Choosing operators to bound an observable: 8 electrons in 6 orbitals of the molecule CCN1CC1=N

The molecule C₄H₈N₂ (SMILES CCN1CC1=N, with its heavy atoms numbered from the left). Bond lengths in Å: C5–N6 1.24; N6–H14 1.02. We keep 8 electrons in 6 atom-centred combinations of RHF/6-31G* orbitals, and freeze the other 38. They are 1 = sp(N6→H14), 2 = s(H14), 3 = sp(N6), 4 = sp(N3), 5 = p(C5), 6 = p(N6).

Let a_p and b_p remove an up and a down electron from orbital p, and E_pq = a_p†a_q + b_p†b_q. Then H = Σ h_pq E_pq + ½ Σ (pq|rs) (E_pq E_rs − δ_qr E_ps) is defined by these rounded integrals, with h_pq = h_qp and (pq|rs) = (qp|rs) = (rs|pq). Any others are set to zero. That can drop small repulsion integrals, apart from their mean field, which we add to h. With that and the rounding, this H is only a model of the active space. Energies are in millihartree.
h11 = −3912, h22 = −2628, h33 = −3601, h44 = −2410, h55 = −2637, h66 = −3558, h12 = −410, h13 = −136, h14 = −12, h15 = −3, h16 = −3, h23 = −118, h24 = 1, h26 = −2, h34 = 11, h36 = −4, h45 = −94, h46 = −12, h56 = −120
(11|11) = 932, (11|22) = 522, (11|33) = 638, (11|44) = 197, (11|55) = 351, (11|66) = 702, (22|22) = 790, (22|33) = 368, (22|44) = 154, (22|55) = 252, (22|66) = 402, (33|33) = 724, (33|44) = 198, (33|55) = 329, (33|66) = 619, (44|44) = 733, (44|55) = 327, (44|66) = 205, (55|55) = 638, (55|66) = 367, (66|66) = 708
(12|12) = 17, (13|13) = 57, (15|15) = 2, (16|16) = 69, (23|23) = 10, (26|26) = 5, (35|35) = 3, (36|36) = 70, (45|45) = 3, (56|56) = 7
(11|13) = 52, (11|14) = 2, (11|23) = 3, (11|34) = −2, (11|45) = −10, (11|46) = 10, (11|56) = −18, (22|12) = 33, (22|13) = 32, (22|23) = −38, (22|24) = −2, (22|45) = −6, (22|46) = 2, (22|56) = −2, (33|12) = −21, (33|13) = 26, (33|14) = 2, (33|23) = 28, (33|45) = −7, (33|46) = 9, (33|56) = −16, (44|12) = −2, (44|13) = −15, (44|16) = 2, (44|23) = 4, (44|36) = 2, (44|46) = 7, (44|56) = −10, (55|13) = −25, (55|14) = 2, (55|23) = 5, (55|34) = −2, (55|45) = −8, (55|56) = −10, (66|12) = −14, (66|13) = 22, (66|14) = 2, (66|23) = 14, (66|34) = −2, (66|36) = 2, (66|45) = −10, (66|46) = 9, (66|56) = −11
(12|13) = 5, (12|23) = −4, (12|56) = 2, (13|23) = −6, (13|56) = −6, (14|16) = 2, (15|16) = −6, (15|36) = −6, (16|26) = 3, (16|35) = −6, (16|36) = 33, (26|36) = 5, (34|36) = 2, (35|36) = −6

E₀ is the lowest energy of this finite-basis H for 8 electrons with total spin 0. ⟨H⟩ is linear in the moments γ_pq = ⟨E_pq⟩ and Γ(pq|rs) = ⟨E_pq E_rs⟩ − δ_qr γ_ps, the spin-free one- and two-electron reduced density matrices (RDMs). As H is real, we can take the state to be real, with γ_pq = γ_qp and Γ(pq|rs) = Γ(rs|pq) = Γ(qp|sr). Minimizing ⟨H⟩ over all values of the moments that meet a chosen set of necessary conditions is a semidefinite program, and gives a lower bound (the variational 2-RDM method, or bootstrap).

Our operators are the excitations E_pq, the triplet excitations M_pq = √6 b_p†a_q, the singlet pairs S_pq = b_q a_p + b_p a_q, the triplet pairs T_pq = √6 a_q a_p, the hole pairs S† and T†, and c_p = √2 a_p and c†. The square roots only clear fractions. Averaging a state over all directions of its spin leaves γ and Γ unchanged, so we always do so, for trial states too. Then γ and Γ determine the averages of our operators' products. Normal ordering gives
⟨E_pq†E_rs⟩ = δ_pr γ_qs + Γ(qp|rs)
⟨M_pq†M_rs⟩ = 3δ_pr γ_qs − Γ(qp|rs) − 2Γ(qs|rp)
⟨S_pq†S_rs⟩ = Γ(pr|qs) + Γ(ps|qr)
⟨T_pq†T_rs⟩ = Γ(pr|qs) − Γ(ps|qr)
For holes, add 2δ_pq w_rs + 2δ_rs w_pq − δ_ps w_rq − δ_rq w_ps to each Γ(pq|rs), where w = δ − γ.

The N-representability conditions that we impose are:
- Sum rules, two for the number of electrons and one for the total spin: Σ γ_pp = 8, Σ_r Γ(pq|rr) = 7γ_pq and Σ_r Γ(pr|rq) = −2γ_pq.
- Box bounds: 0 ≤ γ_pp ≤ 2, 0 ≤ Γ(pp|qq) ≤ 4, and any other γ is within ±1 and Γ within ±2.
- ⟨A†A⟩ ≥ 0 for each single operator A above.
- The square O†O has ⟨O†O⟩ ≥ 0 for every real combination O of the operators in a chosen basis, so that their moment matrix ⟨A†B⟩ is positive semidefinite. It has a block for each type of operator, and the constant 1 counts as type E. Complete blocks give the P (S, T), Q (S†, T†) and G (E, M) conditions.

This H is small enough to diagonalize, so we do that first. To make a trial state, we take the main kets of the exact lowest state, and optimize and round their amplitudes. This trial state, which we don't normalize, gives an upper bound. In its kets, pq creates the singlet pair a_p†b_q† + a_q†b_p†, and pp creates a_p†b_p†.
ψ = 100|11 33 44 56⟩ + 92|12 33 44 56⟩ + 90|11 33 44 66⟩ + 89|12 33 44 66⟩ + 61|22 33 44 66⟩ + 56|11 33 44 55⟩ + 54|22 33 44 56⟩ + 44|12 33 44 55⟩ + 32|12 33 45 66⟩ + 31|11 33 45 66⟩ − 31|11 33 46 55⟩ − 30|12 33 46 55⟩ + 23|22 33 44 55⟩ + 23|22 33 45 66⟩ − 18|22 33 46 55⟩ + 7|11 33 55 66⟩ + 7|12 33 55 66⟩ − 5|13 22 44 56⟩ − 5|13 22 44 66⟩ + 5|16 25 33 44⟩ + 5|22 33 55 66⟩ − 4|11 44 55 66⟩ − 4|12 44 55 66⟩ − 3|11 22 44 56⟩ − 3|11 22 44 66⟩ + 3|11 23 44 66⟩ − 3|33 44 55 66⟩ − 2|11 22 33 44⟩ − 2|11 26 35 44⟩ − 2|13 22 44 55⟩ − 2|16 24 33 55⟩ − 2|22 44 55 66⟩ − |13 22 45 66⟩ + |13 22 46 55⟩ − |15 22 36 44⟩
Its energy is U ≈ −15522.869, and its correlation energy, counted from the determinant of its most occupied natural orbitals, is 44. The orbitals hold 1.22, 0.78, 2.00, 1.87, 0.87 and 1.26 electrons. By the gap we mean U minus the lower bound, and by a gain or loss a rise or fall of the lower bound. We also solve with complete blocks beforehand, and use that bound and E₀ to judge our progress and decide when to stop.

We want to bound X = Γ(56|56) in the lowest state with this number and spin. It is twice the amplitude for moving a pair between orbitals 5 and 6, and is 0.268 in ψ. That lowest state has ⟨H⟩ ≤ U, so we add that to the conditions, and find the least and the greatest X that they allow. We start from 93 operators, add 7 by a greedy search for the energy's bound, and drop 37 that add little to it. That gives this basis:
Complete blocks: c†
Block E: all but E13, E14, E15, E23, E24, E25, E33, E35, E36, E42, E45, E52, E53, E63 and E64
Block M: M11, M12, M15, M16, M21, M22, M26, M34, M36, M43, M44, M51, M55, M56, M61, M62, M65, M66
Block S: S11, S12, S22, S33, S66
Block S†: all but S13†, S14†, S23†, S24†, S25†, S34†, S35†, S45† and S46†

We first find the interval that complete blocks allow, so that we can stop if ours gets nearly as narrow. At each step we look for single operators or groups of up to three that would rule out the solution at either end, and shortlist them by cheap estimates that use ψ. We try each candidate by solving for both ends again, and keep the one that narrows the interval most per operator. Those that we show or work through are picked afterwards: the winner, the best for each end and for the energy, and a sample that favours the better ones. We give each with the lowest eigenvalue that its block would have at each end's solution, and with what it would gain for the energy's own lower bound. The ends are rounded outwards, and their rises and falls follow from the rounded ends. Choices are made before rounding, and ties or very near ties are broken arbitrarily. Gains, losses and computed bounds follow from the rounded gaps, so a very small gain or loss shows as zero. Moments, matrix entries, weights and other diagnostics are each rounded from unrounded values, so they can disagree in the last digits, or show as zero when small. Numbers are computed in floating point unless they are called proved. Proved bounds are also rounded outwards, and the proof rounds U up. By the minimizer we mean the optimal moments, taken near their analytic centre if they aren't unique.

Step 1. Now −0.085 ≤ X ≤ 0.555, and the gap is 64.5. We try 22 candidates, and show 5.
The solution with the least X has Γ(15|36) = 2 (0.00 in ψ; coefficient −12 in ⟨H⟩). For A = M35 and B = M61,
⟨A†A⟩ = 3γ55 − 2Γ(33|55) − Γ(35|53) = 0
⟨A†B⟩ = −2Γ(15|36) − Γ(16|35) = −3.19, ⟨B†B⟩ = 3γ11 − 2Γ(11|66) − Γ(16|61) = 1.13
So O = A + 0.8B has ⟨O†O⟩ = −4.4, against 0.92 in ψ.
add | eigenvalue at the least X | at the greatest | rise of the least X | fall of the greatest | gain for the energy
M35 | −3.0 | −2.8 | 0.045 | 0.031 | 12.9
M63 | −0.42 | −0.31 | 0.012 | 0.012 | 3.2
S24 | −3.5 | −3.5 | 0.023 | 0.018 | 7.8
S13† | −1.2 | −1.2 | 0.111 | 0.079 | 27.9
T13, T46, T56 | −1.0 | −1.4 | 0.014 | 0.018 | 6.4
We keep S13†, which puts a singlet pair into sp(N6→H14) and sp(N6).

Step 2. Now 0.026 ≤ X ≤ 0.476, and the gap is 36.6. We try 25 candidates, and show 8.
The solution with the least X has Γ(22|24) = 2 (0.00 in ψ; coefficient −4 in ⟨H⟩), γ22 = 0.83, γ24 = 0.01, γ44 = 1.78, Γ(22|22) = 0.25, Γ(22|44) = 1.44 and Γ(24|42) = −0.77. For O = S24† − 0.9 S22†,
⟨O†O⟩ = [2 − γ22 − γ44 + Γ(22|44) + Γ(24|42)] + 0.81[4 − 4γ22 + 2Γ(22|22)] − 1.8[2Γ(22|24) − 2γ24] = 0.06 + 0.96 − 7.16 = −6.14, against 1.1 in ψ.
add | at the least | at the greatest | rise | fall | energy
E14 | −0.31 | −0.20 | 0.007 | 0.005 | 1.8
E24 | −1.8 | −1.7 | 0.026 | 0.024 | 7.0
E42 | −2.3 | −2.3 | 0.036 | 0.034 | 10.0
E64 | −0.78 | −0.47 | 0.034 | 0.030 | 7.5
S24† | −4.4 | −4.3 | 0.047 | 0.040 | 12.2
T14†, T16† | −0.15 | −0.17 | 0.002 | 0.003 | 0.7
T45†, T56† | −0.38 | −0.43 | 0.002 | 0.004 | 0.7
T46†, T56† | −0.73 | −0.20 | 0.012 | 0.001 | 1.3
We keep S24†, which puts a singlet pair into s(H14) and sp(N3).

Step 3. Now 0.073 ≤ X ≤ 0.436, and the gap is 24.39. We try 23 candidates, and show 7.
The solution with the least X has Γ(11|45) = 0.98 (0.44 in ψ; coefficient −20 in ⟨H⟩) and Γ(12|54) = −0.06 (0.35 in ψ; coefficient 0 in ⟨H⟩). For A = E45, B = E11 and C = E12,
⟨A†A⟩ = γ55 + Γ(45|54) = 0.31
⟨A†B⟩ = Γ(11|45) = 0.98, ⟨B†B⟩ = γ11 + Γ(11|11) = 1.84
⟨A†C⟩ = Γ(12|54) = −0.06, ⟨B†C⟩ = γ12 + Γ(11|12) = 1.53, ⟨C†C⟩ = γ22 + Γ(12|21) = 1.36
So O = A − 0.9B + 0.7C has ⟨O†O⟩ = −1.3, against 0.10 in ψ.
add | at the least | at the greatest | rise | fall | energy
E36 | −0.41 | −0.11 | 0.007 | 0.007 | 2.57
E45 | −1.0 | −1.0 | 0.031 | 0.036 | 6.61
E64 | −0.78 | −0.53 | 0.029 | 0.030 | 5.69
M31 | −0.29 | −0.24 | 0.011 | 0.014 | 3.36
M42 | −0.84 | −1.0 | 0.000 | 0.001 | 0.02
M45 | −2.2 | −1.8 | 0.024 | 0.029 | 5.48
M64 | −1.6 | −1.0 | 0.018 | 0.021 | 3.75
We keep E45, which moves an electron from p(C5) to sp(N3).

Step 4. Now 0.104 ≤ X ≤ 0.400, and the gap is 17.78. We try 26 candidates, and show 6.
The solution with the least X has Γ(15|63) = 0.32 (0.01 in ψ; coefficient −12 in ⟨H⟩), γ11 = 1.20, γ55 = 0.86, Γ(11|33) = 2.36, Γ(13|31) = −1.17, Γ(13|65) = −0.12, Γ(55|66) = 0.94 and Γ(56|65) = 0.34. For O = M31 + 0.7 M65,
⟨O†O⟩ = [3γ11 − 2Γ(11|33) − Γ(13|31)] + 0.49[3γ55 − 2Γ(55|66) − Γ(56|65)] − 1.4[Γ(13|65) + 2Γ(15|63)] = 0.05 + 0.18 − 0.73 = −0.50, against 0.30 in ψ.
add | at the least | at the greatest | rise | fall | energy
M31 | −0.44 | −0.15 | 0.018 | 0.016 | 3.44
M32 | −0.19 | −0.21 | 0.011 | 0.012 | 2.44
M54 | −0.39 | −0.10 | 0.014 | 0.002 | 1.50
S13, S23 | −0.052 | −0.037 | 0.011 | 0.005 | 1.31
T15†, T26†, T36† | −0.14 | −0.16 | 0.008 | 0.017 | 2.91
T45†, T56† | −0.14 | −0.025 | 0.008 | 0.001 | 0.59
We keep M31, which moves an electron from sp(N6→H14) to sp(N6) and flips its spin.

Step 5. Now 0.122 ≤ X ≤ 0.384, and the gap is 14.34. We try 25 candidates, and show 6.
The solution with the greatest X has Γ(24|52) = −0.25 (−0.14 in ψ; coefficient 0 in ⟨H⟩), Γ(16|42) = 0 (0.14 in ψ; coefficient 0 in ⟨H⟩), γ11 = 1.23, γ22 = 0.78, Γ(16|52) = −0.45, Γ(16|61) = −0.78, Γ(24|42) = −0.74 and Γ(25|52) = −0.37. For O = E42 + 0.9 E52 + 0.6 E61,
⟨O†O⟩ = [γ22 + Γ(24|42)] + 0.81[γ22 + Γ(25|52)] + 0.36[γ11 + Γ(16|61)] + 1.8Γ(24|52) + 1.2Γ(16|42) + 1.08Γ(16|52) = 0.04 + 0.33 + 0.16 − 0.45 + 0.00 − 0.49 = −0.41, against 0.015 in ψ.
add | at the least | at the greatest | rise | fall | energy
E13 | −0.019 | −0.026 | 0.012 | 0.013 | 2.63
E42, E52 | −0.42 | −0.22 | 0.004 | 0.003 | 0.68
E63 | −0.30 | −0.062 | 0.007 | 0.002 | 0.92
E64 | −0.22 | −0.056 | 0.016 | 0.002 | 1.49
M45 | −0.83 | −0.40 | 0.012 | 0.002 | 1.40
M46 | −0.60 | −0.23 | 0.011 | 0.003 | 1.52
We keep E13, which moves an electron from sp(N6) to sp(N6→H14).

Step 6. Now 0.134 ≤ X ≤ 0.371, and the gap is 11.71. We try 23 candidates, and show 5.
The solution with the least X has Γ(34|46) = 0.128 (0.00 in ψ; coefficient 0 in ⟨H⟩), γ44 = 1.828 (1.87 in ψ), Γ(34|43) = −1.81, Γ(34|45) = 0.01, Γ(45|54) = −0.60, Γ(45|64) = −0.87 and Γ(46|64) = −1.08. For O = E34 − 0.6 E64 − 0.4 E54,
⟨O†O⟩ = [γ44 + Γ(34|43)] + 0.36[γ44 + Γ(46|64)] + 0.16[γ44 + Γ(45|54)] − 1.2Γ(34|46) − 0.8Γ(34|45) + 0.48Γ(45|64) = 0.018 + 0.269 + 0.196 − 0.154 − 0.008 − 0.418 = −0.097, against 0.036 in ψ.
add | at the least | at the greatest | rise | fall | energy
E64 | −0.21 | −0.056 | 0.016 | 0.002 | 1.47
M13 | −0.012 | −0.0095 | 0.002 | 0.002 | 0.32
M45 | −0.83 | −0.41 | 0.012 | 0.003 | 1.38
M46 | −0.57 | −0.23 | 0.011 | 0.004 | 1.40
M54 | −0.32 | −0.11 | 0.011 | 0.002 | 1.21
We keep E64, which moves an electron from sp(N3) to p(N6).

Step 7. Now 0.150 ≤ X ≤ 0.369, and the gap is 10.24. We try 22 candidates, and show 9.
The solution with the least X has Γ(24|52) = −0.36 (−0.14 in ψ; coefficient 0 in ⟨H⟩) and Γ(15|42) = 0 (−0.18 in ψ; coefficient 0 in ⟨H⟩). For A = M45, B = M22 and C = M21,
⟨A†A⟩ = 3γ55 − 2Γ(44|55) − Γ(45|54) = 0.22
⟨A†B⟩ = −Γ(22|45) − 2Γ(24|52) = 0.37, ⟨B†B⟩ = 3γ22 − 3Γ(22|22) = 1.71
⟨A†C⟩ = −Γ(12|45) − 2Γ(15|42) = −0.43, ⟨B†C⟩ = 3γ12 − 3Γ(12|22) = 1.79, ⟨C†C⟩ = 3γ11 − 2Γ(11|22) − Γ(12|21) = 1.90
So O = A − 0.9B + 0.8C has ⟨O†O⟩ = −1.1, against 0.21 in ψ.
add | at the least | at the greatest | rise | fall | energy
E36 | −0.15 | −0.065 | 0.004 | 0.002 | 0.45
M45 | −0.63 | −0.40 | 0.009 | 0.002 | 0.95
E52 | −0.13 | −0.033 | 0.007 | 0.004 | 1.09
E63 | −0.073 | −0.032 | 0.003 | 0.002 | 0.30
M13 | −0.012 | −0.010 | 0.002 | 0.002 | 0.30
S13 | −0.0024 | −0.00059 | 0.001 | 0.000 | 0.06
S46† | −0.23 | −0.12 | 0.005 | 0.003 | 0.70
T34†, T46† | −0.13 | −0.058 | 0.002 | 0.001 | 0.14
T46†, T56† | −0.043 | −0.0082 | 0.006 | 0.001 | 0.62
We keep M45, which moves an electron from p(C5) to sp(N3) and flips its spin.

Step 8. Now 0.159 ≤ X ≤ 0.367, and the gap is 9.29. We try 26 candidates, and show 7.
The solution with the least X has Γ(25|52) = −0.389 (−0.35 in ψ; coefficient 0 in ⟨H⟩), Γ(16|61) = −0.852 (−0.78 in ψ; coefficient 69 in ⟨H⟩), Γ(15|61) = −0.45 (−0.53 in ψ; coefficient −12 in ⟨H⟩), γ11 = 1.207, γ12 = 0.950, γ22 = 0.799, Γ(15|51) = −0.45, Γ(15|52) = −0.403 and Γ(16|52) = −0.403. For O = E52 + 0.7 E61 − 0.3 E51,
⟨O†O⟩ = [γ22 + Γ(25|52)] + 0.49[γ11 + Γ(16|61)] + 0.09[γ11 + Γ(15|51)] + 1.4Γ(16|52) − 0.6[γ12 + Γ(15|52)] − 0.42Γ(15|61) = 0.410 + 0.174 + 0.068 − 0.564 − 0.328 + 0.189 = −0.051, against 0.019 in ψ.
add | at the least | at the greatest | rise | fall | energy
E42 | −0.10 | −0.10 | 0.001 | 0.001 | 0.09
E52 | −0.069 | −0.028 | 0.005 | 0.003 | 0.80
E63 | −0.041 | −0.024 | 0.003 | 0.001 | 0.31
M35 | −0.20 | −0.085 | 0.004 | 0.001 | 0.29
M46 | −0.27 | −0.23 | 0.006 | 0.002 | 0.70
T12†, T13† | −0.0091 | −0.010 | 0.002 | 0.001 | 0.24
T13†, T56† | −0.24 | −0.054 | 0.003 | 0.001 | 0.46
We keep E52, which moves an electron from s(H14) to p(C5).

Step 9. Now 0.164 ≤ X ≤ 0.364, and the gap is 8.49. We try 23 candidates, and show 6.
The solution with the least X has Γ(16|42) = 0 (0.14 in ψ; coefficient 0 in ⟨H⟩) and Γ(11|22) = 0.582 (0.562 in ψ). For A = M12, B = M22 and C = M64,
⟨A†A⟩ = 3γ22 − 2Γ(11|22) − Γ(12|21) = 0.681
⟨A†B⟩ = −3Γ(12|22) = −1.066, ⟨B†B⟩ = 3γ22 − 3Γ(22|22) = 1.71
⟨A†C⟩ = −Γ(12|46) − 2Γ(16|42) = 0.32, ⟨B†C⟩ = −Γ(22|46) − 2Γ(24|62) = −0.02, ⟨C†C⟩ = 3γ44 − 2Γ(44|66) − Γ(46|64) = 1.86
So O = A + 0.6B − 0.2C has ⟨O†O⟩ = −0.031, against 0.089 in ψ.
add | at the least | at the greatest | rise | fall | energy
E14 | −0.015 | −0.010 | 0.001 | 0.001 | 0.15
M35 | −0.17 | −0.10 | 0.002 | 0.001 | 0.19
M46 | −0.26 | −0.23 | 0.005 | 0.003 | 0.69
M64 | −0.16 | −0.13 | 0.007 | 0.002 | 0.41
S55 | −0.072 | −0.031 | 0.000 | 0.000 | 0.01
T26†, T36† | −0.010 | −0.0065 | 0.001 | 0.001 | 0.10
We keep M64, which moves an electron from sp(N3) to p(N6) and flips its spin.

Step 10. Now 0.171 ≤ X ≤ 0.362, and the gap is 8.08. We try 22 candidates, and show 9.
The solution with the least X has Γ(44|66) = 2.38 (2.32 in ψ) and Γ(45|66) = 0.63 (0.57 in ψ; coefficient −20 in ⟨H⟩). For A = M46, B = M56 and C = M43,
⟨A†A⟩ = 3γ66 − 2Γ(44|66) − Γ(46|64) = 0.247
⟨A†B⟩ = −2Γ(45|66) − Γ(46|65) = −0.665, ⟨B†B⟩ = 3γ66 − 2Γ(55|66) − Γ(56|65) = 1.77
⟨A†C⟩ = 3γ36 − Γ(34|46) − 2Γ(36|44) = 0.101, ⟨B†C⟩ = −Γ(34|56) − 2Γ(36|54) = 0.04, ⟨C†C⟩ = 3γ33 − 2Γ(33|44) − Γ(34|43) = 0.46
So O = A + 0.4B − 0.2C has ⟨O†O⟩ = −0.030, against 0.025 in ψ.
add | at the least | at the greatest | rise | fall | energy
E23 | −0.017 | −0.011 | 0.003 | 0.002 | 0.52
E36 | −0.094 | −0.050 | 0.003 | 0.002 | 0.40
E63 | −0.039 | −0.026 | 0.002 | 0.001 | 0.30
M46 | −0.045 | −0.035 | 0.004 | 0.002 | 0.62
M63 | −0.018 | −0.047 | 0.000 | 0.000 | 0.06
S55, S56 | −0.057 | −0.088 | 0.003 | 0.002 | 0.36
S56 | −0.038 | −0.023 | 0.002 | 0.001 | 0.27
S46† | −0.093 | −0.069 | 0.002 | 0.001 | 0.25
T12†, T56† | −0.044 | −0.0036 | 0.001 | 0.000 | 0.02
We keep M46, which moves an electron from p(N6) to sp(N3) and flips its spin.

Step 11. Now 0.175 ≤ X ≤ 0.360, and the gap is 7.46. We try 24 candidates, and show 9.
The solution with the least X has γ66 = 1.30 (1.26 in ψ) and Γ(15|26) = −0.023 (0.009 in ψ; coefficient 0 in ⟨H⟩). For A = T12† and B = T56†,
⟨A†A⟩ = 6 − 3γ11 − 3γ22 + Γ(11|22) − Γ(12|21) = 0
⟨A†B⟩ = Γ(15|26) − Γ(16|25) = −0.043, ⟨B†B⟩ = 6 − 3γ55 − 3γ66 + Γ(55|66) − Γ(56|65) = 0
So O = A + B has ⟨O†O⟩ = −0.086, against 0.0069 in ψ.
add | at the least | at the greatest | rise | fall | energy
E23 | −0.025 | −0.010 | 0.003 | 0.003 | 0.47
M23 | −0.014 | −0.0088 | 0.001 | 0.002 | 0.20
M35 | −0.10 | −0.063 | 0.000 | 0.001 | 0.04
S24 | −0.0014 | −0.00027 | 0.000 | 0.000 | 0.01
S55 | −0.017 | −0.0066 | 0.000 | 0.000 | 0.00
S55, S56 | −0.056 | −0.067 | 0.002 | 0.002 | 0.32
S46† | −0.10 | −0.058 | 0.005 | 0.002 | 0.48
T12†, T13† | −0.0064 | −0.010 | 0.001 | 0.002 | 0.17
T12†, T56† | −0.043 | −0.0083 | 0.000 | 0.000 | 0.03
We keep S46†, which puts a singlet pair into sp(N3) and p(N6).

Step 12. Now 0.180 ≤ X ≤ 0.358, and the gap is 6.98. We try 23 candidates, and show 10.
The solution with the greatest X has Γ(15|15) = −0.039 (−0.006 in ψ; coefficient 2 in ⟨H⟩) and Γ(55|56) = 0.39 (0.34 in ψ; coefficient −20 in ⟨H⟩). For A = S11, B = S12, C = S55 and D = S56,
⟨A†A⟩ = 2Γ(11|11) = 1.324
⟨A†B⟩ = 2Γ(11|12) = 1.211, ⟨B†B⟩ = Γ(11|22) + Γ(12|21) = 1.123
⟨A†C⟩ = 2Γ(15|15) = −0.078, ⟨B†C⟩ = 2Γ(15|25) = 0.016, ⟨C†C⟩ = 2Γ(55|55) = 0.65
⟨A†D⟩ = 2Γ(15|16) = 0.049, ⟨B†D⟩ = Γ(15|26) + Γ(16|25) = 0.027, ⟨C†D⟩ = 2Γ(55|56) = 0.778, ⟨D†D⟩ = Γ(55|66) + Γ(56|65) = 1.10
So O = A − B + 0.7C − 0.5D has ⟨O†O⟩ = −0.080, against 0.10 in ψ.
add | at the least | at the greatest | rise | fall | energy
E23 | −0.029 | −0.018 | 0.004 | 0.004 | 0.70
M23 | −0.013 | −0.0074 | 0.000 | 0.001 | 0.16
M24 | −0.029 | −0.042 | 0.000 | 0.000 | 0.06
M35 | −0.11 | −0.075 | 0.000 | 0.000 | 0.07
M52 | −0.082 | −0.050 | 0.000 | 0.000 | 0.03
S46, S56 | −0.069 | −0.048 | 0.002 | 0.001 | 0.26
S55, S56 | −0.094 | −0.070 | 0.002 | 0.001 | 0.26
S56 | −0.037 | −0.024 | 0.001 | 0.001 | 0.18
S25† | −0.049 | −0.050 | 0.000 | 0.001 | 0.10
S45† | −0.039 | −0.037 | 0.000 | 0.000 | 0.06
We keep E23, which moves an electron from sp(N6) to s(H14).

Step 13. Now 0.184 ≤ X ≤ 0.354, and the gap is 6.28. We try 24 candidates, and show 7.
The solution with the least X has Γ(15|36) = 0.11 (0.00 in ψ; coefficient −12 in ⟨H⟩). For A = E36, B = E52 and C = E51,
⟨A†A⟩ = γ66 + Γ(36|63) = 0.01
⟨A†B⟩ = Γ(25|36) = 0, ⟨B†B⟩ = γ22 + Γ(25|52) = 0.43
⟨A†C⟩ = Γ(15|36) = 0.11, ⟨B†C⟩ = γ12 + Γ(15|52) = 0.54, ⟨C†C⟩ = γ11 + Γ(15|51) = 0.72
So O = A + 0.7B − 0.6C has ⟨O†O⟩ = −0.11, against 0.015 in ψ.
add | at the least | at the greatest | rise | fall | energy
E35 | −0.069 | −0.032 | 0.002 | 0.003 | 0.32
E36 | −0.063 | −0.032 | 0.003 | 0.003 | 0.49
M14 | −0.032 | −0.036 | 0.000 | 0.001 | 0.09
M32 | −0.078 | −0.072 | 0.001 | 0.000 | 0.06
S13 | −0.00076 | −0.00052 | 0.000 | 0.000 | 0.04
S46 | −0.0019 | −0.00081 | 0.000 | 0.000 | 0.02
S35† | −0.046 | −0.019 | 0.000 | 0.001 | 0.12
We keep E36, which moves an electron from p(N6) to sp(N6).

Step 14. Now 0.187 ≤ X ≤ 0.351, and the gap is 5.79. We try 23 candidates, and show 7.
The solution with the least X has Γ(16|61) = −0.82 (−0.78 in ψ; coefficient 69 in ⟨H⟩) and Γ(15|16) = 0.028 (0.003 in ψ; coefficient −12 in ⟨H⟩). For A = E62, B = E61, C = E15 and D = E16,
⟨A†A⟩ = γ22 + Γ(26|62) = 0.3179
⟨A†B⟩ = γ12 + Γ(16|62) = 0.3422, ⟨B†B⟩ = γ11 + Γ(16|61) = 0.3846
⟨A†C⟩ = Γ(15|26) = −0.0038, ⟨B†C⟩ = Γ(15|16) = 0.0284, ⟨C†C⟩ = γ55 + Γ(15|51) = 0.371
⟨A†D⟩ = Γ(16|26) = 0.016, ⟨B†D⟩ = Γ(16|16) = −0.020, ⟨C†D⟩ = γ56 + Γ(15|61) = 0.331, ⟨D†D⟩ = γ66 + Γ(16|61) = 0.473
So O = A − 0.9B + 0.4C − 0.3D has ⟨O†O⟩ = −0.0079, against 0.037 in ψ.
add | at the least | at the greatest | rise | fall | energy
E15 | −0.025 | −0.015 | 0.002 | 0.002 | 0.21
M13 | −0.0090 | −0.0091 | 0.003 | 0.002 | 0.24
S23 | −0.0012 | −0.0014 | 0.000 | 0.001 | 0.08
S46, S56 | −0.070 | −0.052 | 0.002 | 0.002 | 0.25
S55 | −0.024 | −0.0077 | 0.000 | 0.000 | 0.01
S56 | −0.034 | −0.023 | 0.002 | 0.002 | 0.22
S34† | −0.035 | −0.029 | 0.001 | 0.001 | 0.09
We keep M13, which moves an electron from sp(N6) to sp(N6→H14) and flips its spin.

Step 15. Now 0.190 ≤ X ≤ 0.349, and the gap is 5.55. We try 22 candidates, and show 9.
The solution with the greatest X has Γ(33|66) = 2.45 (2.51 in ψ) and γ56 = 0.91 (0.87 in ψ; coefficient −240 in ⟨H⟩). For A = S36†, B = S26† and C = S25†,
⟨A†A⟩ = 2 − γ33 − γ66 + Γ(33|66) + Γ(36|63) = 0.000
⟨A†B⟩ = −γ23 + Γ(23|66) + Γ(26|63) = 0.011, ⟨B†B⟩ = 2 − γ22 − γ66 + Γ(22|66) + Γ(26|62) = 0.53
⟨A†C⟩ = Γ(23|56) + Γ(26|53) = 0.026, ⟨B†C⟩ = −γ56 + Γ(22|56) + Γ(25|62) = −0.574, ⟨C†C⟩ = 2 − γ22 − γ55 + Γ(22|55) + Γ(25|52) = 0.64
So O = A − 0.7B − 0.6C has ⟨O†O⟩ = −0.039, against 0.023 in ψ.
add | at the least | at the greatest | rise | fall | energy
M23 | −0.036 | −0.033 | 0.000 | 0.000 | 0.03
M32 | −0.062 | −0.070 | 0.000 | 0.001 | 0.06
M63 | −0.0059 | −0.0052 | 0.001 | 0.001 | 0.19
S46, S56 | −0.073 | −0.056 | 0.002 | 0.002 | 0.26
S56 | −0.037 | −0.025 | 0.002 | 0.002 | 0.24
S25† | −0.020 | −0.029 | 0.000 | 0.002 | 0.16
S45† | −0.034 | −0.034 | 0.000 | 0.001 | 0.08
T13†, T46† | −0.0087 | −0.0037 | 0.000 | 0.000 | 0.05
T15†, T26†, T36† | −0.0067 | −0.014 | 0.000 | 0.002 | 0.15
We keep S56, which takes a singlet pair from p(C5) and p(N6).

Step 16. Now 0.192 ≤ X ≤ 0.347, and the gap is 5.31. We try 27 candidates, and show 8.
The solution with the least X has γ45 = 0.404 (0.375 in ψ; coefficient −188 in ⟨H⟩) and Γ(44|55) = 1.50 (1.55 in ψ). For A = S33†, B = S45† and C = S55†,
⟨A†A⟩ = 4 − 4γ33 + 2Γ(33|33) = 0.007
⟨A†B⟩ = 2Γ(34|35) = 0, ⟨B†B⟩ = 2 − γ44 − γ55 + Γ(44|55) + Γ(45|54) = 0.157
⟨A†C⟩ = 2Γ(35|35) = −0.065, ⟨B†C⟩ = −2γ45 + 2Γ(45|55) = −0.397, ⟨C†C⟩ = 4 − 4γ55 + 2Γ(55|55) = 1.00
So O = A + B + 0.5C has ⟨O†O⟩ = −0.048, against 0.012 in ψ.
add | at the least | at the greatest | rise | fall | energy
S25† | −0.021 | −0.030 | 0.000 | 0.001 | 0.14
M32 | −0.061 | −0.072 | 0.000 | 0.001 | 0.06
M53 | −0.0087 | −0.011 | 0.000 | 0.000 | 0.00
S24 | −0.00044 | −0.00053 | 0.000 | 0.000 | 0.00
S46 | −0.020 | −0.0092 | 0.000 | 0.000 | 0.02
S35† | −0.024 | −0.020 | 0.000 | 0.000 | 0.07
S45† | −0.035 | −0.034 | 0.000 | 0.000 | 0.07
T15†, T26†, T36† | −0.0061 | −0.014 | 0.000 | 0.001 | 0.14
We keep S25†, which puts a singlet pair into s(H14) and p(C5).

Step 17. Now 0.192 ≤ X ≤ 0.346, and the gap is 5.17. We try 25 candidates, and show 8.
The solution with the greatest X has γ66 = 1.232 (1.258 in ψ) and Γ(15|36) = 0.025 (0.000 in ψ; coefficient −12 in ⟨H⟩). For A = E42, B = E36 and C = E51,
⟨A†A⟩ = γ22 + Γ(24|42) = 0.040
⟨A†B⟩ = Γ(24|36) = 0.007, ⟨B†B⟩ = γ66 + Γ(36|63) = 0.006
⟨A†C⟩ = Γ(15|42) = −0.164, ⟨B†C⟩ = Γ(15|36) = 0.025, ⟨C†C⟩ = γ11 + Γ(15|51) = 0.70
So O = A − 0.9B + 0.3C has ⟨O†O⟩ = −0.017, against 0.0060 in ψ.
add | at the least | at the greatest | rise | fall | energy
E15 | −0.0029 | −0.0065 | 0.000 | 0.000 | 0.03
E25 | −0.010 | −0.0012 | 0.000 | 0.000 | 0.02
E42 | −0.016 | −0.015 | 0.002 | 0.001 | 0.21
E63 | −0.0075 | −0.0093 | 0.001 | 0.001 | 0.09
M14 | −0.0020 | −0.0041 | 0.000 | 0.000 | 0.01
M24 | −0.0038 | −0.0048 | 0.000 | 0.000 | 0.00
S13 | −0.0027 | −0.0011 | 0.000 | 0.001 | 0.05
S45† | −0.035 | −0.034 | 0.001 | 0.001 | 0.07
We keep E42, which moves an electron from s(H14) to sp(N3).

Step 18. Now 0.194 ≤ X ≤ 0.345, and the gap is 4.96. We try 24 candidates, and show 7.
The solution with the least X has Γ(14|35) = −0.014 (0.000 in ψ; coefficient 0 in ⟨H⟩), γ55 = 0.855 (0.869 in ψ), Γ(14|51) = −0.247 (−0.231 in ψ; coefficient 0 in ⟨H⟩), γ11 = 1.212, Γ(14|41) = −1.126, Γ(15|35) = −0.016, Γ(15|51) = −0.48 and Γ(35|53) = −0.849. For O = E35 + E41 + 0.4 E51,
⟨O†O⟩ = [γ55 + Γ(35|53)] + [γ11 + Γ(14|41)] + 0.16[γ11 + Γ(15|51)] + 2Γ(14|35) + 0.8Γ(15|35) + 0.8Γ(14|51) = 0.006 + 0.086 + 0.117 − 0.028 − 0.013 − 0.198 = −0.030, against 0.0069 in ψ.
add | at the least | at the greatest | rise | fall | energy
E35 | −0.018 | −0.0071 | 0.000 | 0.001 | 0.02
E53 | −0.014 | −0.011 | 0.000 | 0.001 | 0.04
E63 | −0.0086 | −0.0092 | 0.001 | 0.002 | 0.16
M42 | −0.021 | −0.012 | 0.000 | 0.001 | 0.04
M54 | −0.010 | −0.0081 | 0.000 | 0.001 | 0.08
S23 | −0.0031 | −0.0022 | 0.000 | 0.001 | 0.09
S44 | −0.00015 | −0.000056 | 0.000 | 0.000 | 0.01
We keep E63, which moves an electron from sp(N6) to p(N6).

Step 19. Now 0.1954 ≤ X ≤ 0.3427, and the gap is 4.80. We try 24 candidates, and show 7.
The solution with the least X has Γ(11|45) = 0.473 (0.442 in ψ; coefficient −20 in ⟨H⟩) and γ11 = 1.212 (1.219 in ψ). For A = M41, B = M34 and C = M51,
⟨A†A⟩ = 3γ11 − 2Γ(11|44) − Γ(14|41) = 0.2469
⟨A†B⟩ = −3Γ(14|34) = 0.0027, ⟨B†B⟩ = 3γ44 − 2Γ(33|44) − Γ(34|43) = 0.019
⟨A†C⟩ = −2Γ(11|45) − Γ(14|51) = −0.6986, ⟨B†C⟩ = −2Γ(14|35) − Γ(15|34) = 0.029, ⟨C†C⟩ = 3γ11 − 2Γ(11|55) − Γ(15|51) = 2.003
So O = A − 0.6B + 0.36C has ⟨O†O⟩ = −0.0054, against 0.0081 in ψ.
add | at the least | at the greatest | rise | fall | energy
E24, E25 | −0.037 | −0.031 | 0.0013 | 0.0007 | 0.14
M23 | −0.048 | −0.029 | 0.0014 | 0.0016 | 0.19
M32 | −0.094 | −0.079 | 0.0016 | 0.0013 | 0.16
M41 | −0.011 | −0.0087 | 0.0003 | 0.0001 | 0.01
S35† | −0.035 | −0.034 | 0.0012 | 0.0006 | 0.14
S45† | −0.039 | −0.032 | 0.0007 | 0.0006 | 0.08
T12†, T56† | −0.0063 | −0.010 | 0.0001 | 0.0001 | 0.00
We keep M23, which moves an electron from sp(N6) to s(H14) and flips its spin.

We have added 19 operators. We stop here to keep the program small. A greedy search for the energy's bound, in which we allow larger groups, would have added E13, E14, E15, E23, E36, E45, E52, E64, M13, M23, M31, M32, M45, M46, M64, S13†, S23†, S24† and S46† instead.
basis | least X | greatest X | energy's gap
chosen for X | 0.196 | 0.342 | 4.61
chosen for the energy | 0.199 | 0.340 | 4.39
complete | 0.216 | 0.319 | 2.306

For a proof, we bound H + fX from below with our basis, where 1/|f| is about the multiplier of the energy condition at each end. The certificates, rounded to rational numbers and verified in exact arithmetic, prove that in every state with this number and spin:
⟨H⟩ + 130X ≥ −15497.28, so ⟨H⟩ ≤ −15522.86 gives X ≥ 0.196.
⟨H⟩ − 120X ≥ −15563.80, so ⟨H⟩ ≤ −15522.86 gives X ≤ 0.342.
So we have proved 0.196 ≤ X ≤ 0.342 in the lowest state of this H with this number and spin. The exact state from our earlier diagonalization has X ≈ 0.269.